Linear H₄³⁺ along a magnetic field of 4.7e7 T

Nuclei of charges 1, 1, 1 and 1 are fixed on the z axis at −0.6, −0.2, 0.2 and 0.6, at distances r₁, r₂, r₃ and r₄ from the electron. In atomic units the nonrelativistic electron has H = ½(p + A)² − 100 − 1/r₁ − 1/r₂ − 1/r₃ − 1/r₄, with A = 100(−y, x, 0), so B = 200, and the lowest Landau level is at 0. In the 3D continuum, enclose E, the lowest level with L_z = 0.

Bounds, including those on constants and percentages, are rounded outwards (lower ones down, upper ones up), as are the least and greatest depths. Gaps and percentages come from the printed numbers.

A share 0.36 of p²/2 holds the united charge's level n = 1 at −8/0.36, and lowers the Landau level by 100(1 − √0.64) ≈ 20.0, so E ≥ −42.3.

The Landau level n costs 200n. Let Vₙ(z) be the attraction's element between levels 0 and n. A unit charge at the origin has V₀ = 10·g, with ζ = 10·|z| and g = √π exp(ζ²) erfc ζ. That peaks at √(100π) ≤ 17.8, where (Vₙ/V₀)² = 1/4, 9/64 and 25/256 for n = 1, 2, 3, and falls as 1/|z| − 0.005/|z|³. On n ≥ 1, a computed matrix norm gives 1/r ≤ 1.61n√B, so the attraction uses at most 4·1.61/√200 ≤ 0.46 of those levels' cost. Completing the square on them puts E between the lowest levels of the 1D wells V₀ (of all the nuclei) and
  W = V₀ + Y/0.54,  Y = Σ Vₙχₙ over all n ≥ 1.
Freezing z gives χₙ = Vₙ/(200n), and Schur's test allows the smoothed χₙ = (200n + ½p_z²)⁻¹Vₙ. The table's Y is summed from unrounded Vₙ.
z | axial attraction | V₀ | V₁ | V₂ | frozen Y | smoothed Y
0 | 13.3 | 12.3 | 0.784 | 0.15 | 0.0031 | 0.0049
0.2 | ∞ | 23.8 | 9.00 | 6.7 | 0.70 | 0.36
0.4 | 12.7 | 11.7 | 0.767 | 0.15 | 0.0030 | 0.0047
0.6 | ∞ | 22.2 | 8.94 | 6.7 | 0.70 | 0.36
0.625 | 44.4 | 18.0 | 5.25 | 3.2 | 0.18 | 0.15
0.65 | 24.2 | 15.0 | 3.24 | 1.7 | 0.062 | 0.066
0.7 | 13.9 | 11.4 | 1.41 | 0.50 | 0.011 | 0.015
0.8 | 8.38 | 7.88 | 0.399 | 0.073 | 8.1e-4 | 0.0013
1.1 | 4.47 | 4.42 | 0.0457 | 0.0020 | 1.0e-5 | 1.2e-5
2.6 | 1.59 | 1.58 | 0.00136 | 3.9e-6 | 9.2e-9 | 9.3e-9

The nodes of u″ = −q²u, q² = 2(depth + ε), count the levels below ε. Take ε = −16.1 with the frozen W's greatest depth in each step, and ε = −12.1 with V₀'s least. Start from u′(0) = 0, by symmetry, and carry q and u′/u unrounded.
z | greatest | q | final u′/u | least | q | final u′/u
0 to 0.1 | 14.2 | 1.95i | 0.375 | 12.3 | 0.632 | −0.0401
0.1 to 0.15 | 17.3 | 1.55 | 0.250 | 14.1 | 2.00 | −0.241
0.15 to 0.19 | 22.8 | 3.66 | −0.287 | 17.1 | 3.16 | −0.650
0.19 to 0.22 | 25.2 | 4.27 | −0.843 | 20.4 | 4.07 | −1.17
0.22 to 0.26 | 20.9 | 3.10 | −1.27 | 16.1 | 2.83 | −1.57
0.26 to 0.32 | 16.3 | 0.632 | −1.40 | 13 | 1.34 | −1.85
0.32 to 0.47 | 13.1 | 2.45i | −0.678 | 11.6 | 1.00i | −2.35
0.47 to 0.56 | 17 | 1.34 | −0.896 | 12.2 | 0.447 | −3.00
0.56 to 0.62 | 23.6 | 3.87 | −1.92 | 16.7 | 3.03 | −4.36
0.62 to 0.71 | 19.2 | 2.49 | −3.01 | 10.8 | 1.61i | −6.75
Beyond 0.71 the depths 11 and 0 add a node if u′/u < −3.19 and −4.92. With 0 and 1 nodes in z > 0, −16.1 ≤ E ≤ −12.1.

With fine steps, and χ₁ to χ_N smoothed and used in the trial f(z)(|0⟩ + Σχₙ|n⟩):
N | lower | upper | gap/binding | seconds
0 | −13.92 | −13.77 | 1.1% | 0.7
1 | −13.898 | −13.817 | 0.59% | 0.7
3 | −13.892 | −13.828 | 0.46% | 0.7
10 | −13.889 | −13.831 | 0.42% | 0.7
40 | −13.889 | −13.832 | 0.41% | 0.7
Relative gaps use the electron's binding energy at the best upper bound, 13.832, or about 380 eV. The adiabatic approximation, which keeps V₀ alone, has its level between −13.779 and −13.778. So the fine steps account for a gap of at most 0.0073%, and that approximation misses between 0.38% and 0.81% of the binding. The binding energy is overstated 3.1 times by the shared kinetic energy.

The adiabatic state has ⟨V₀⟩ ≈ 14.8 and √⟨z²⟩ ≈ 0.358 (uncertified), and rms distance from the axis √(2/200) ≈ 0.100.

At spacing R the nuclei repel with (13/3)/R:
R | E from | to | total from | to
0.1 | −24.99 | −24.64 | 18.34 | 18.70
0.2 | −19.65 | −19.51 | 2.01 | 2.16
0.3 | −16.22 | −16.14 | −1.78 | −1.69
0.4 | −13.89 | −13.83 | −3.06 | −2.99
0.6 | −10.97 | −10.93 | −3.75 | −3.70
0.8 | −9.25 | −9.21 | −3.84 | −3.79
1.6 | −6.54 | −6.50 | −3.84 | −3.79
These points don't bracket a minimum. A lone H with L_z = 0 has its lowest level between −4.74 and −4.72, below every total here.